Free energy of the ternary alloy on the trilayer square lattice

The infinite trilayer square lattice has sites A, B and C in each cell (x,y). The bonds are A–A(1,0), A–A(0,1), A–B, B–B(1,0), B–B(0,1), B–C, C–C(1,0), C–C(0,1) and their translates, where a bare letter means cell 0. Each site holds an atom a, b or c, at equal chemical potentials. aᵢ is 1 if site i holds a, [ab]ᵢⱼ is 1 if the two sites hold one a and one b, both are otherwise 0, and so on. The Boltzmann weight has a factor (2/3)^([ab]ᵢⱼ) · (1/2)^([ac]ᵢⱼ) · (3/4)^([bc]ᵢⱼ) for each bond. Z sums these weights on a box of N sites with free boundaries. Bound p = lim (ln Z)/N, which is −βf per site.

Bounds are rounded outwards (lower ones down, upper ones up). Gaps and percentages come from the printed numbers.

Give the states a, b, c independent probabilities (1/9, 5/9, 1/3) on A and C; (1/12, 7/12, 1/3) on B. By Gibbs–Bogoliubov, p is at least any state's entropy plus its mean log weight, here 0.92049 + 0.30350 ln(2/3) + (29/162) ln(1/2) + (163/162) ln(3/4), so p ≥ 0.3838.

Order the sites by y, then x, then letter, and write the weight as a product of one factor W per site, which depends on that site and on a few earlier ones, its shield. Summing over the last site turns its W into a number R(shield), and so on backwards, so each site multiplies Z by between min R and max R. Moving a positive factor from some sites in one W to their translates in another leaves p unchanged, and can make R more even. Each site is numbered 0, and its shield 1, 2, … is the first k of its list, but always includes those before the semicolon, with which it interacts.
A: A(−1,0), A(0,−1); B(−1,0), B(0,−1), A(1,−1), B(1,−1), C(−1,0)
B: A, B(−1,0), B(0,−1); C(−1,0), B(1,−1), C(0,−1), C(1,−1)
C: B, C(−1,0), C(0,−1); C(1,−1), B(1,−1), C(2,−1), A

With nothing moved, only the sites that interact with site 0 matter.
A: W = (2/3)^([ab]₀₁ + [ab]₀₂) · (1/2)^([ac]₀₁ + [ac]₀₂) · (3/4)^([bc]₀₁ + [bc]₀₂), so R(aa) = 1 + 4/9 + 1/4 = 61/36, R(ab) = R(ba) = 2×2/3 + 3/8 = 41/24, R(ac) = R(ca) = 3×1/2 = 3/2, R(bb) = 4/9 + 1 + 9/16 = 289/144, R(bc) = R(cb) = 1/3 + 2×3/4 = 11/6, R(cc) = 1/4 + 9/16 + 1 = 29/16.
B: W = (2/3)^([ab]₀₁ + [ab]₀₂ + [ab]₀₃) · (1/2)^([ac]₀₁ + [ac]₀₂ + [ac]₀₃) · (3/4)^([bc]₀₁ + [bc]₀₂ + [bc]₀₃). The 27 sums run from R(aac) = 0.500 + 0.333 + 0.250 = 1.083 to R(bbb) = 0.296 + 1 + 0.422 = 1.718.
C: W = (2/3)^([ab]₀₁ + [ab]₀₂ + [ab]₀₃) · (1/2)^([ac]₀₁ + [ac]₀₂ + [ac]₀₃) · (3/4)^([bc]₀₁ + [bc]₀₂ + [bc]₀₃). The 27 sums run from R(aac) = 0.500 + 0.333 + 0.250 = 1.083 to R(bbb) = 0.296 + 1 + 0.422 = 1.718.
Hence, rounding outwards, 3/2 × 1.083 × 1.083 ≤ e^(3p) ≤ 289/144 × 1.719 × 1.719, and 0.188 ≤ p ≤ 0.594.

At k = 2, move factors from 1 of B to 0 of A; 2 of B to 0 of B; 3 of B to 0 of B; 2 of A to 0 of A and 2 of C to 0 of C.
A: W = (2/3)^([ab]₀₁ + [ab]₀₂) · (1/2)^([ac]₀₁ + [ac]₀₂) · (3/4)^([bc]₀₁ + [bc]₀₂) · (8/9)^(a₀ − b₀ + b₂), so R(aa) = 1.639, R(ab) = 1.527, R(ac) = R(ca) = 0.444 + 0.563 + 0.500 = 1.507, R(ba) = 1.718, R(bb) = 1.851, R(bc) = 0.296 + 0.844 + 0.750 = 1.890, R(cb) = 1.680, R(cc) = 1.855.
B: W = (2/3)^([ab]₀₁ + [ab]₀₂ + [ab]₀₃) · (1/2)^([ac]₀₁ + [ac]₀₂ + [ac]₀₃) · (3/4)^([bc]₀₁ + [bc]₀₂ + [bc]₀₃) · (9/8)^(−2a₀ + a₁ + a₂ + a₃). The 27 sums run from R(acc) = 0.222 + 0.422 + 0.563 = 1.207 to R(aaa) = 1.125 + 0.422 + 0.178 = 1.725.
C: W = (2/3)^([ab]₀₁ + [ab]₀₂ + [ab]₀₃) · (1/2)^([ac]₀₁ + [ac]₀₂ + [ac]₀₃) · (3/4)^([bc]₀₁ + [bc]₀₂ + [bc]₀₃) · (7/6)^(b₀ − b₂). The 27 sums run from R(abc) = 0.286 + 0.500 + 0.321 = 1.107 to R(bcb) = 0.222 + 0.875 + 0.563 = 1.660.
Hence, rounding outwards, 1.506 × 1.206 × 1.107 ≤ e^(3p) ≤ 1.891 × 1.725 × 1.660, and 0.232 ≤ p ≤ 0.564.

Next, arbitrary moved factors are optimized for each side separately, the lower one by a local search. The upper bound is then the Markov entropy decomposition, which replaces the entropy per site by that of a site given its shield. Gaps are relative to Δ = p − 0.2771, the gain over uniformly random states, which is 0.146 at the midpoint of the best bounds.
k | shield states | p ≥ | p ≤ | gap/Δ | time
2 | 63 | 0.394 | 0.510 | 79% | 0.2 s
3 | 81 | 0.395 | 0.485 | 62% | 0.3 s
4 | 243 | 0.403 | 0.462 | 40% | 0.4 s
5 | 729 | 0.410 | 0.444 | 23% | 0.9 s
6 | 2,187 | 0.415 | 0.433 | 12% | 3 s
7 | 6,561 | 0.416 | 0.430 | 9.6% | 21 s

Adding B(1,−1) for A, C(0,−1) for B and C(2,−1) for C at k = 6 divides the gap by 1.9, while adding C(−1,0) for A, C(1,−1) for B and A for C at k = 7 removes 22% of it. The Bethe approximation, 0.4193, is not excluded by the bounds. At k = 4, the upper bound is 0.594 with nothing moved, 0.510 with one-site factors and 0.462 with pairs, as with all factors.

The local distribution that attains the k = 7 upper bound has, uncertified, ⟨[ab]ᵢⱼ⟩ = 0.132, ⟨[ac]ᵢⱼ⟩ = 0.064 and ⟨[bc]ᵢⱼ⟩ = 0.299, against 0.114, 0.067 and 0.377 in the product state. With the weight (3/4)^([bc]ᵢⱼ) changed to w^([bc]ᵢⱼ), w = 3/5 gives p ≤ 0.307 and w = 15/16 gives p ≤ 0.652. As p is convex in ln w, with slope (8/3)⟨[bc]ᵢⱼ⟩, chords to p ≥ 0.416 prove 0.18 ≤ ⟨[bc]ᵢⱼ⟩ ≤ 0.40, averaged over bonds.